Band bottom of a face-centred cubic array of antidots with space group Fd3̄m

A particle in the infinite continuum has H = −∇²/(4π²) + V. The cell is spanned by perpendicular vectors of length 1, with extra translations (0, 1/2, 1/2), (1/2, 0, 1/2) and (1/2, 1/2, 0). With centres in fractional coordinates, V = 1.5 in balls of radius 0.18 centred at (1/8, 1/8, 1/8) and (3/8, 3/8, 7/8); and V = 0 elsewhere. Bound its least energy E₀.

Bounds are rounded outwards (lower ones down, upper ones up), and each term in a sum's upper bound is rounded up. Percentage widths come from the printed numbers.

The balls fill f = 8×(4π/3)×0.18³ ≈ 0.195432 of the cell. So ⟨V⟩ ≈ 0.293148, its variance is σ² ≈ 0.3538, and 0 ≤ E₀ ≤ 0.2932. Wave vectors are listed in the reciprocal basis, so exp(2πi G·r) is periodic for integers G = (h, j, l) that are all even or all odd, and |G|² = h² + j² + l². The ground state is periodic, and every wave but the constant has kinetic energy t = |G|² ≥ 3. Temple's bound is ⟨V⟩ − σ²/(3 − ⟨V⟩) ≥ 0.162. Capping all those t at 3 lowers H to 3 + V minus 3 times the projector on the constant. So E is a lower bound if 3 + V − E is positive, with harmonic mean at least 3. At E = 0.2047 that mean is 1/(0.195432/4.2953 + 0.804568/2.7953) ≈ 3.00005.

The Fourier coefficients are V(G) = V f F S, where F = 3(sin x − x cos x)/x³ at x = 2π|G| × radius, and S is the mean of exp(−2πi G·r) over the centres. Let w sum |V(G)|² over a set of equivalent G, so that by Parseval the w total σ². Among the first shells, it vanishes for (2, 0, 0), (2, 2, 2) and (4, 2, 0). Off the constant, H ≥ t, so by the Schur complement any E below 3 with Σ w/(t − E) ≤ ⟨V⟩ − E is a lower bound. Try E = 0.2214, with F and w calculated from unrounded values:

G | count | t | x | F | S | w | w/(t − 0.2214) ≤
(1, 1, 1) | 8 | 3 | 1.96 | 0.665 | −0.707 | 0.15214 | 0.05476
(2, 2, 0) | 12 | 8 | 3.20 | 0.287 | −1 | 0.08521 | 0.01096
(3, 1, 1) | 24 | 11 | 3.75 | 0.142 | −0.707 | 0.02088 | 0.00194
(4, 0, 0) | 6 | 16 | 4.52 | −0.004 | −1 | 9.81×10⁻⁶ | 0.00001
(3, 3, 1) | 24 | 19 | 4.93 | −0.051 | 0.707 | 0.00269 | 0.00015

The remaining 0.09287, or 26% of σ², has t ≥ 24 and adds at most 0.00391. The total, 0.07173, is under ⟨V⟩ − E ≥ 0.07174, so E₀ ≥ 0.2214, which beats 0.2047.

Now keep all waves below t = Λ, and write [g] for a function's matrix in them. Schur's bound subtracts ([V²] − [V]²)/(Λ − E) from [V]. Capping the kinetic energy at Λ replaces [V] by [1/(Λ + V − E)]⁻¹ − Λ + E, since a positive g is at least [1/g]⁻¹. Either way, E is a lower bound if t plus that matrix has no eigenvalue below E.

waves | Λ | Ritz (upper) | Schur | capped | width/(⟨V⟩ − E₀) | time
1 | 3 | 0.294 | 0.168 | 0.204 | 162% | 2 ms
15 | 8 | 0.248 | 0.228 | 0.229 | 34% | 3 ms
59 | 16 | 0.2393 | 0.2342 | 0.2345 | 8.7% | 6 ms
169 | 32 | 0.2383 | 0.2365 | 0.2365 | 3.2% | 30 ms
411 | 56 | 0.23792 | 0.23715 | 0.23717 | 1.4% | 0.2 s
965 | 99 | 0.23774 | 0.23742 | 0.23742 | 0.58% | 2.0 s

So 0.23742 ≤ E₀ ≤ 0.23774. The table's percentages take ⟨V⟩ − E₀ as 0.055408. From 169 waves on, the width falls about as Λ^−1.5. The Ritz state has kinetic energy 0.047, and 13% of its weight in the balls, which fill 20%.

Second-order perturbation theory has Σw/t ≈ 0.05071 + 0.01065 + 0.00190 + 6×10⁻⁷ + 0.00014, plus at most 0.00387. Its energy, in [0.2258, 0.2298], is provably too low.

At other strengths:

V scaled by | ⟨V⟩ | capped, one wave | E₀ from 411 waves
−1 | −0.2931 | −0.4509 | [−0.3699, −0.3686]
0.25 | 0.0733 | 0.0664 | [0.06933, 0.06940]
1 | 0.2931 | 0.2047 | [0.23717, 0.23792]
4 | 1.1726 | 0.4094 | [0.5838, 0.5905]